A ladder of bounds on the lowest ¹A₁, ³B₂ and ¹B₂ levels of two electrons on charges 1, 3/2 and 1 (isosceles triangle with apex angle 120°, R = 1.25 bohr)

Two electrons move in the continuum around fixed point charges: X(1) and X(3) are each a distance R from X(2), at an angle of 120°, where R = 1.25. In atomic units Ĥ = h₁ + h₂ + 1/r₁₂, with h = −∇²/2 − 1/r_X(1) − (3/2)/r_X(2) − 1/r_X(3). Energies omit the Coulomb energy among the centres, 2·(3/2)/1.25 + 1/2.165 ≈ 2.862. The point group is C2v, with X(1) at (0, 1.08, −0.27), X(2) at (0, 0, 0.36) and X(3) at (0, −1.08, −0.27). In each of the sectors ¹A₁ (totally symmetric), ³B₂ (transforming like y) and ¹B₂, the levels are E₀ ≤ E₁ ≤ …, with each multiplet counted once. Enclose E₀.

Bounds are rounded outwards (lower ones and ρ down, upper ones up). Percentage gaps come from the printed numbers.

The simplest bound unites the centres. With the hydrogen-like g_A = −∇²/2 − 3.5/r_A, h = (2/7)g_X(1) + (3/7)g_X(2) + (2/7)g_X(3), so dropping the repulsion and filling each g's shells gives at least −12.25 for singlets (1s²) and −7.65625 for triplets (1s 2s). The states of h below −0.293 are counted by the eigenvalues above 1 of its Birman–Schwinger kernel. Expanding that in 1518 Sturmians, with a bound on the rest, shows that eigenvalue number 31 is at most 0.948, so there are only 30: 13×a₁ + 7×b₂ + 7×b₁ + 3×a₂. Gaussian orbitals |i⟩ approximate those, and 5×a₁ + 2×b₂ + a₂ + 2×b₁ more allow for correlation. Bounds on their residuals prove h ≥ Σ eᵢ|i⟩⟨i| − 0.293(1 − P), where P projects on all 40. These are the main ones used below, with their radius about the centre of charge, their mean inverse distance from each kind of centre (which shows where they sit) and their e:

orbital | √⟨r²⟩ | ⟨1/r_X(1)⟩ | ⟨1/r_X(2)⟩ | e
1a₁ | 1.02 | 0.87 | 1.56 | −2.7360
1b₂ | 1.65 | 0.94 | 0.73 | −1.6445
2a₁ | 1.84 | 0.66 | 0.81 | −1.3374
3a₁ | 2.7 | 0.45 | 0.61 | −1.0205
4a₁ | 2.9 | 0.49 | 0.42 | −0.7634
2b₂ | 3.2 | 0.41 | 0.40 | −0.7061
3b₂ | 3.9 | 0.37 | 0.34 | −0.6753
4b₂ | 5.5 | 0.23 | 0.23 | −0.3949

¹A₁ has 18·19/2 (a₁⊗a₁) + 9·10/2 (b₂⊗b₂) + 9·10/2 (b₁⊗b₁) + 4·5/2 (a₂⊗a₂) = 271 configurations. ³B₂ has 18·9 (a₁⊗b₂) + 9·4 (b₁⊗a₂) = 198 configurations. ¹B₂ has 18·9 (a₁⊗b₂) + 9·4 (b₁⊗a₂) = 198 configurations. Without repulsion a configuration has its bare energy, the sum of its e. A state with an electron outside P is only known to lie above −2.7360 − 0.293 = −3.0290, a ceiling on every bound from these orbitals. Bazley's projection restores part of the repulsion: by Cauchy–Schwarz, 1/r₁₂ is at least the operator that is (Q r₁₂ Q)⁻¹ on a set Q of configurations and 0 elsewhere, so that replacement lowers every level.

Alone in Q, a configuration is lifted by 1/⟨r₁₂⟩, which is less than its true ⟨1/r₁₂⟩, while the others stay at their bare energies. The lowest few are:

sector | configuration | bare | ⟨r₁₂⟩ | bare + 1/⟨r₁₂⟩ | ⟨1/r₁₂⟩
¹A₁ | (1a₁)² | −2.7360 − 2.7360 = −5.4720 | 1.297 | −4.70 | 1.02
¹A₁ | 1a₁ 2a₁ | −2.7360 − 1.3374 = −4.0734 | 1.803 | −3.52 | 0.771
¹A₁ | 1a₁ 3a₁ | −2.7360 − 1.0205 = −3.7565 | 2.560 | −3.37 | 0.557
¹A₁ | 1a₁ 4a₁ | −2.7360 − 0.7634 = −3.4994 | 2.902 | −3.15 | 0.438
³B₂ | 1a₁ 1b₂ | −2.7360 − 1.6445 = −4.3805 | 2.023 | −3.89 | 0.572
³B₂ | 1a₁ 2b₂ | −2.7360 − 0.7061 = −3.4421 | 3.101 | −3.12 | 0.382
³B₂ | 1a₁ 3b₂ | −2.7360 − 0.6753 = −3.4113 | 3.798 | −3.15 | 0.318
³B₂ | 1a₁ 4b₂ | −2.7360 − 0.3949 = −3.1309 | 5.255 | −2.94 | 0.227
¹B₂ | 1a₁ 1b₂ | −2.7360 − 1.6445 = −4.3805 | 1.562 | −3.74 | 0.839
¹B₂ | 1a₁ 2b₂ | −2.7360 − 0.7061 = −3.4421 | 3.088 | −3.12 | 0.400
¹B₂ | 1a₁ 3b₂ | −2.7360 − 0.6753 = −3.4113 | 3.772 | −3.15 | 0.355
¹B₂ | 1a₁ 4b₂ | −2.7360 − 0.3949 = −3.1309 | 5.254 | −2.94 | 0.230

With Q made of all configurations of the lowest orbitals (31 s in all), each sector's first two levels are bounded as follows:

orbitals | size of Q in ¹A₁ | E₀ ≥ | E₁ ≥ | size of Q in ³B₂ | E₀ ≥ | E₁ ≥ | size of Q in ¹B₂ | E₀ ≥ | E₁ ≥
1 | 1 | −4.7013 | −4.0734 | 0 | −4.3805 | −3.4421 | 0 | −4.3805 | −3.4421
2 | 2 | −4.6899 | −4.0734 | 1 | −3.8863 | −3.4421 | 1 | −3.7404 | −3.4421
3 | 4 | −4.6779 | −3.7565 | 2 | −3.8835 | −3.4421 | 2 | −3.7382 | −3.4421
4 | 5 | −4.6748 | −3.7565 | 2 | −3.8835 | −3.4421 | 2 | −3.7382 | −3.4421
6 | 12 | −4.6571 | −3.4980 | 4 | −3.8728 | −3.4421 | 4 | −3.7327 | −3.4421
9 | 18 | −4.6551 | −3.4952 | 13 | −3.8656 | −3.1470 | 13 | −3.7177 | −3.1334
13 | 34 | −4.6516 | −3.4840 | 21 | −3.8654 | −3.1464 | 21 | −3.7174 | −3.1330
30 | 153 | −4.6436 | −3.4788 | 112 | −3.8608 | −3.1428 | 112 | −3.7111 | −3.1304
35 | 202 | −4.6364 | −3.4642 | 152 | −3.8577 | −3.1409 | 152 | −3.6969 | −3.1266
40 | 271 | −4.5952 | −3.4457 | 198 | −3.8411 | −3.1345 | 198 | −3.6713 | −3.1187

For a normalized ψ of K symmetrized correlated Gaussians, λ = ⟨Ĥ⟩ is an upper bound and r = (Ĥ − λ)ψ is the residual. If λ < ρ ≤ E₁, then (Ĥ − E₀)(Ĥ − ρ) ≥ 0, which gives Temple's E₀ ≥ λ − ‖r‖²/(ρ − λ). Even with half its kinetic energy, h is certified to stay above −4. So with T the electrons' kinetic energy and any s > 0, Ĥ + c ≥ (T + s)/2 for c = 8 + s/2. Dividing the product by Ĥ + c discounts the residual's short wavelengths, and gives the weighted bound E₀ ≥ λ − μ(ρ + c)/(ρ − λ) for a certified μ ≥ 2⟨r|(T + s)⁻¹|r⟩. Both norms are rounded up far enough to cover the rounding of λ.

¹A₁ has ρ = −3.446, s = 2 and c = 9:

K | λ | ‖r‖² | μ | Temple's bound | weighted bound | seconds
4 | −4.526 | 2.02 | 0.0645 | −6.40 | −4.858 | 0.2
8 | −4.5460 | 1.20 | 0.0195 | −5.64 | −4.6445 | 0.5
16 | −4.5532 | 0.670 | 0.00428 | −5.159 | −4.5747 | 1.4
32 | −4.55484 | 0.307 | 0.000571 | −4.832 | −4.55771 | 3.1
64 | −4.555045 | 0.123 | 6.04×10⁻⁵ | −4.666 | −4.555348 | 7.3
128 | −4.5550662 | 0.0476 | 7.02×10⁻⁶ | −4.5980 | −4.5551014 | 20
256 | −4.55506842 | 0.0241 | 8.63×10⁻⁷ | −4.5768 | −4.55507275 | 65

In the last row ρ − λ = 1.10906842, so the weighted bound subtracts 8.63×10⁻⁷·5.554/1.10906842 ≤ 0.00000433.

³B₂ has ρ = −3.135, s = 2 and c = 9:

K | λ | ‖r‖² | μ | Temple's bound | weighted bound | seconds
4 | −3.799 | 1.64 | 0.0636 | −6.27 | −4.361 | 0.1
8 | −3.822 | 1.02 | 0.0213 | −5.31 | −4.004 | 0.3
16 | −3.8308 | 0.703 | 0.00498 | −4.85 | −3.8728 | 0.6
32 | −3.83272 | 0.295 | 0.000665 | −4.256 | −3.83831 | 1.4
64 | −3.832967 | 0.113 | 7.73×10⁻⁵ | −3.995 | −3.833617 | 4.1
128 | −3.8329927 | 0.0375 | 8.26×10⁻⁶ | −3.8868 | −3.8330622 | 18
256 | −3.8329953 | 0.0175 | 1.25×10⁻⁶ | −3.8581 | −3.8330059 | 66

In the last row ρ − λ = 0.6979953, so the weighted bound subtracts 1.25×10⁻⁶·5.865/0.6979953 ≤ 0.0000106.

¹B₂ has ρ = −3.119, s = 2 and c = 9:

K | λ | ‖r‖² | μ | Temple's bound | weighted bound | seconds
4 | −3.595 | 2.01 | 0.0899 | −7.82 | −4.706 | 0.1
8 | −3.626 | 1.44 | 0.0306 | −6.47 | −3.981 | 0.2
16 | −3.6384 | 0.777 | 0.00619 | −5.14 | −3.7085 | 0.6
32 | −3.6408 | 0.334 | 0.00101 | −4.281 | −3.6522 | 1.5
64 | −3.64124 | 0.164 | 0.000126 | −3.956 | −3.64266 | 5.0
128 | −3.641290 | 0.0511 | 1.38×10⁻⁵ | −3.7392 | −3.641446 | 15
256 | −3.6412949 | 0.0227 | 2.10×10⁻⁶ | −3.6848 | −3.6413186 | 64

In the last row ρ − λ = 0.5222949, so the weighted bound subtracts 2.10×10⁻⁶·5.881/0.5222949 ≤ 0.0000237.

Here are the lower bounds together. In brackets is each one's gap to the best upper bound, relative to the ionization energy (the ion's ground energy, from a separate trial function, less this level's upper bound: −2.735 + 4.555 = 1.820 for ¹A₁, −2.735 + 3.832 = 1.097 for ³B₂, −2.735 + 3.641 = 0.906 for ¹B₂).

method | ¹A₁ | ³B₂ | ¹B₂
united centres | −12.25 (423%) | −7.657 (349%) | −12.25 (950%)
bare | −5.4720 (50%) | −4.3805 (50%) | −4.3805 (82%)
Bazley, one configuration | −4.7013 (8.0%) | −3.8863 (4.9%) | −3.7404 (11%)
Bazley, 40 orbitals | −4.5952 (2.2%) | −3.8411 (0.74%) | −3.6713 (3.3%)
Temple | −4.5768 (1.2%) | −3.8581 (2.3%) | −3.6848 (4.8%)
weighted | −4.55507275 (0.00024%) | −3.8330059 (0.00097%) | −3.6413186 (0.0026%)
E₀ ∈ | [−4.55507275, −4.55506842] | [−3.8330059, −3.8329953] | [−3.6413186, −3.6412949]

³B₂ − ¹A₁ is in [0.72206252, 0.72207745], and the first row whose bound on ³B₂ proves that order is "bare". ¹B₂ − ¹A₁ is in [0.91374982, 0.91377785], and the first row whose bound on ¹B₂ proves that order is "bare". Adding at most 2.862 for the centres puts ¹A₁ below −1.693, at least 0.068 below separated centres with one 1s electron on a charge 3/2 and one 1s electron on a charge 1 (−9/8 − 1/2 = −1.625), which is not the only way to break up. Adding at least 2.861 for the centres puts ³B₂ above −0.973, at least 0.652 above separated centres with one 1s electron on a charge 3/2 and one 1s electron on a charge 1. The lowest triplet is ³B₂, as the same methods give ³A₁ ≥ −3.5595, ³B₁ ≥ −3.4358 and ³A₂ ≥ −3.0967. The last trial functions have these means, which are not bounds (Σ runs over the electrons, and equivalent centres are averaged):

state | kinetic energy | r₁₂ | 1/r₁₂ | Σ1/r_X(1) | Σ1/r_X(2)
¹A₁ | 2.168 | 1.57 | 0.817 | 1.714 | 2.741
³B₂ | 2.358 | 2.22 | 0.519 | 1.745 | 2.147
¹B₂ | 2.270 | 2.00 | 0.639 | 1.622 | 2.205